Bottom of the lowest band, from local energies, in a rectangular lattice with plane group pm

A particle in the infinite continuum has H = −∇² + V, where

V = −2.5 C₁ − 2.5 C₂ − 4 C₃
C₁ = cos y
C₂ = cos x cos y
C₃ = cos x sin y

The coordinates are the phases bᵢ·r of the cell's reciprocal basis, so ∇² = ∂x² + 2∂y², with energies in units of ħ²b₁²/2m. Reciprocal vectors G = (h, j) have integer entries, and |G|² = h² + 2j². Bound the least energy E₀, which is measured from V's mean.

Bounds are rounded outwards (lower ones down, upper ones up). Percentages come from the printed numbers.

Term by term V ≥ −(2.5×1 + 2.5×1 + 4×1) = −9, and subdividing the cell proves V ≥ v = −6.41. To improve on E₀ ≥ −6.41, write H = (∇ + ∇S)†·(∇ + ∇S) + ε, with S real and periodic. Here ε = V + ∇²S − |∇S|² is the local energy of exp(−S). The first term is nonnegative and annihilates exp(−S), so min ε ≤ E₀ ≤ max ε (Barta).

Build S from C₁, C₂ and C₃. Each symmetrized wave C below has −∇²C = tC, so its coefficient in ∇Cᵢ·∇Cⱼ is that in CᵢCⱼ times (tᵢ + tⱼ − t)/2.

wave | t | size at most
C₁ | 2 | 1
C₂ | 3 | 1
C₃ | 3 | 1
C₄ = cos x | 1 | 1
C₅ = cos 2x | 4 | 1
C₆ = cos 2y | 8 | 1
C₇ = sin 2y | 8 | 1
C₈ = cos x cos 2y | 9 | 1
C₉ = cos x sin 2y | 9 | 1
C₁₀ = cos 2x cos 2y | 12 | 1
C₁₁ = cos 2x sin 2y | 12 | 1

C₁² = 1/2 + (1/2) C₆, so |∇C₁|² = 1 − C₆
C₁C₂ = (1/2) C₄ + (1/2) C₈, so ∇C₁·∇C₂ = C₄ − C₈
C₁C₃ = (1/2) C₉, so ∇C₁·∇C₃ = −C₉
C₂² = 1/4 + (1/4) C₅ + (1/4) C₆ + (1/4) C₁₀, so |∇C₂|² = 3/4 + (1/4) C₅ − (1/4) C₆ − (3/4) C₁₀
C₂C₃ = (1/4) C₇ + (1/4) C₁₁, so ∇C₂·∇C₃ = −(1/4) C₇ − (3/4) C₁₁
C₃² = 1/4 + (1/4) C₅ − (1/4) C₆ − (1/4) C₁₀, so |∇C₃|² = 3/4 + (1/4) C₅ + (1/4) C₆ + (3/4) C₁₀

For S = s₁C₁ + s₂C₂ + s₃C₃, ε has mean −s₁² − 0.75 s₂² − 0.75 s₃², and its terms include C₁ times −2.5 − 2 s₁, C₂ times −2.5 − 3 s₂ and C₃ times −4 − 3 s₃.

The coefficients −1.25, −5/6 and −4/3 would make ∇²S cancel V. Tuned for a term-by-term estimate, S = −0.75 C₂ − 0.75 C₃ gives
ε = −0.84375 − 2.5 C₁ − 0.25 C₂ − 1.75 C₃ − 0.28125 C₅ + 0.28125 C₇ + 0.84375 C₁₁.
The waves add up to at most 5.907 in size, so E₀ ≥ −6.76, which is no better than v.

Tuned for the true minimum, S = −0.23 C₁ − 0.62 C₂ − 0.65 C₃ gives
ε = −0.658075 − 2.04 C₁ − 0.64 C₂ − 2.05 C₃ − 0.2852 C₄ − 0.201725 C₅ + 0.043375 C₆ + 0.2015 C₇ + 0.2852 C₈ + 0.299 C₉ − 0.028575 C₁₀ + 0.6045 C₁₁.
At (0, 0), ε ≈ −3.53, and subdivision proves −3.54 ≤ ε ≤ 3.4 everywhere.

Since min ε is concave in S, it can be maximized numerically, and then proved by subdivision. The listed waves join S in order of their terms' sizes in the last ε above. The shortfall is measured from the upper end of −2.7738 ≤ E₀ ≤ −2.7737, which Ritz's method and a Schur complement give in 475 fully symmetric functions (the ground state is positive, so it has that symmetry).

waves in S | rounded coefficients of C₁, C₂, C₃ | E₀ ≥ | relative shortfall | time
C₁, C₂ and C₃ | −0.23, −0.62, −0.65 | −3.54 | 28% | 46 ms
+ C₉, C₁₁ | −0.33, −0.68, −0.81 | −3.37 | 21% | 42 ms
+ C₄, C₅, C₈ | −0.46, −0.68, −0.84 | −3.00 | 8.2% | 67 ms
+ C₆, C₇, C₁₀ | −0.58, −0.54, −0.82 | −2.95 | 6.4% | 0.1 s
+ 11 more from the previous row's ε | −0.69, −0.64, −1.1 | −2.844 | 2.5% | 0.3 s
+ 22 more from the previous row's ε | −0.77, −0.65, −1.1 | −2.809 | 1.3% | 1.4 s

The dual of the first row minimizes the energy over densities subject only to the uncertainty relation ⟨−∇²⟩ ≥ ⟨C₁⟩²/⟨1 − C₆⟩ and those for other mixtures of C₁, C₂ and C₃. These means are uncertified:

mean of | relaxed density | ground state
C₁ | 0.62 | 0.64
C₂ | 0.51 | 0.51
C₃ | 0.44 | 0.37
−∇² | 1.0 | 1.6

Second-order perturbation theory gives −2.5²×(1/2)/2 − 2.5²×(1/4)/3 − 4²×(1/4)/3 ≈ −3.417, which is provably too low, by about 23% of |E₀|.